Ground-state bootstrap of three coupled Kerr oscillators with two-photon driving

Bosonic modes a, b and c have, with no cut-off on the number of quanta,
  H = a†²a² + a†a − (a†² + a²) + b†²b² + b†b − (b†² + b²) + c†²c² + c†c − (c†² + c²) − 0.25(a†b + b†a) − 0.25(b†c + c†b) − 0.25(a†c + c†a).
Bound its lowest eigenvalue E₀ on both sides.

Bounds, including derived ones, are rounded outwards (lower ones down, upper ones up). Widths and growth factors come from the printed numbers.

Means are taken in a ground state, averaged over (a, b, c) → (−a, −b, −c), (b, c) → (c, b), (a, b) → (b, a) and complex conjugation, so they are real. The equations of motion are
  [a, H] = 2a†a² − 2a† + a − 0.25b − 0.25c
  [b, H] = 2b†b² − 0.25a − 2b† + b − 0.25c
  [c, H] = 2c†c² − 0.25a − 0.25b − 2c† + c
Stationarity, ⟨[O, H]⟩ = 0, gives
  O = a²: 4⟨a†a³⟩ + 4⟨a²⟩ − 4⟨a†a⟩ − 0.5⟨ab⟩ − 0.5⟨ac⟩ − 2 = 0
  O = ab: 2⟨a†a²b⟩ + 2⟨b†ab²⟩ − 0.25⟨a²⟩ + 2⟨ab⟩ − 4⟨b†a⟩ − 0.25⟨ac⟩ − 0.25⟨b²⟩ − 0.25⟨bc⟩ = 0
  O = b²: 4⟨b†b³⟩ − 0.5⟨ab⟩ + 4⟨b²⟩ − 4⟨b†b⟩ − 0.5⟨bc⟩ − 2 = 0
  O = c²: 4⟨c†c³⟩ − 0.5⟨ac⟩ − 0.5⟨bc⟩ + 4⟨c²⟩ − 4⟨c†c⟩ − 2 = 0
No operator lowers the ground energy, so ⟨O†[H, O]⟩ ≥ 0:
  O = a: −2⟨a†²a²⟩ + 2⟨a²⟩ − ⟨a†a⟩ + 0.25⟨b†a⟩ + 0.25⟨c†a⟩ ≥ 0
  O = a†: 2⟨a†²a²⟩ − 2⟨a²⟩ + 5⟨a†a⟩ − 0.25⟨b†a⟩ − 0.25⟨c†a⟩ + 1 ≥ 0
  O = a†a: 4⟨a²⟩ + 0.25⟨b†a⟩ + 0.25⟨c†a⟩ ≥ 0
  O = a†b: 2⟨a†²b†a²b⟩ − 2⟨a†b†²ab²⟩ + 0.25⟨a†b†a²⟩ − 2⟨b†a²b⟩ + 2⟨a†ab²⟩ + 4⟨a†b†ab⟩ + 0.25⟨a†c†ab⟩ − 0.25⟨b†²ab⟩ − 0.25⟨b†c†ab⟩ − 2⟨b†²b²⟩ + 0.25⟨b†a⟩ + 2⟨b²⟩ + 0.25⟨c†b⟩ ≥ 0

For a short certificate, H equals −2.02 + Σ v†Gv, where the positive pivots of G's Gaussian elimination show that it is a sum of squares:
  v = (c², b², a², 1), G = [1, 0, 0, −0.759; 0, 1, 0, −0.759; 0, 0, 1, −0.759; −0.759, −0.759, −0.759, 1.7368], pivots ≈ 1.0, 1.0, 1.0, 0.0086
    v†Gv = a†²a² + b†²b² + c†²c² − 0.759(a†² + a²) − 0.759(b†² + b²) − 0.759(c†² + c²) + 1.7368
  v = (c, b, a, c†, b†, a†), G = [0.9056, −0.295, −0.295, −0.241, 0, 0; −0.295, 0.9056, −0.295, 0, −0.241, 0; −0.295, −0.295, 0.9056, 0, 0, −0.241; −0.241, 0, 0, 0.0944, 0.045, 0.045; 0, −0.241, 0, 0.045, 0.0944, 0.045; 0, 0, −0.241, 0.045, 0.045, 0.0944], pivots ≈ 0.91, 0.81, 0.62, 8.0×10⁻⁴, 7.4×10⁻⁴, 6.4×10⁻⁴
    v†Gv = −0.241(a†² + a²) + a†a − 0.25(a†b + b†a) − 0.25(a†c + c†a) − 0.241(b†² + b²) + b†b − 0.25(b†c + c†b) − 0.241(c†² + c²) + c†c + 0.2832
So E₀ ≥ −2.02.

By themselves, squares O†O with O above degree 2 add nothing, since their leading terms can't cancel. They count in the rows that impose both ⟨O†O⟩ ≥ 0 and ⟨O†[H, O]⟩ ≥ 0. The table has the least and greatest ⟨H⟩ that the constraints allow, for all O up to a degree, from exactly checked semidefinite duals. The width between them is relative to 0.175, the best upper bound's gain over the best coherent state, whose energy is about −1.687.

constraints | free moments | lower | upper | width | seconds
squares only | 20 | −2.009 | none | — | 0.05
both, degree 2 | 33 | −2.009 | −1.261 | 4.3 | 0.1
both, degree 3 | 105 | −1.86313 | −1.786 | 0.44 | 2
both, degree 4 | 254 | −1.86225312 | −1.845 | 0.099 | 90

A trial state with 18 oscillator states a mode gives E₀ ≤ −1.86225269. With constraints left out at degree 3, each bound's distance from the opposite end of the best interval, [−1.86225312, −1.86225269], grows by the factor in brackets:

restriction | lower | upper
O above degree 2 only annihilates | −1.947 (×97) | −1.475 (×5.1)
O above degree 2 has at most one creation operator | −1.873 (×12) | −1.607 (×3.3)
no O above degree 2 mixes modes | −1.891 (×33) | −1.651 (×2.8)
⟨O†[H, O]⟩ ≥ 0 only to degree 2, stationarity kept | −1.86313 (×1.0) | −1.631 (×3.0)
⟨O†O⟩ only to degree 2 | −1.923 (×69) | −1.699 (×2.1)

With ⟨H⟩ at most the trial state's energy, the constraints bound other means, beside uncertified values.

mean of | certified at degree 3 | an optimum with squares only
a†a | [0.500, 0.514] | 0.50
a†²a² | [0.4978, 0.5053] | 0.58
a†² + a² | [1.396, 1.408] | 1.52
a†b + b†a | [0.891, 0.930] | 0.92
a†b† + ab | [0.988, 1.023] | 1.10
a†b†ab | [0.307, 0.318] | 0.45

The best coherent state, rounded to a = 0.9, b = 0.9 and c = 0.9, gives E₀ ≤ −1.676. The ratio ⟨a†²a²⟩/⟨a†a⟩² is in [1.88, 2.03], so the quanta are bunched. The variance of i(a† − a) is in [0.592, 0.632], below the vacuum's 1. The covariance of a†a and b†b is positive, in [0.042, 0.068].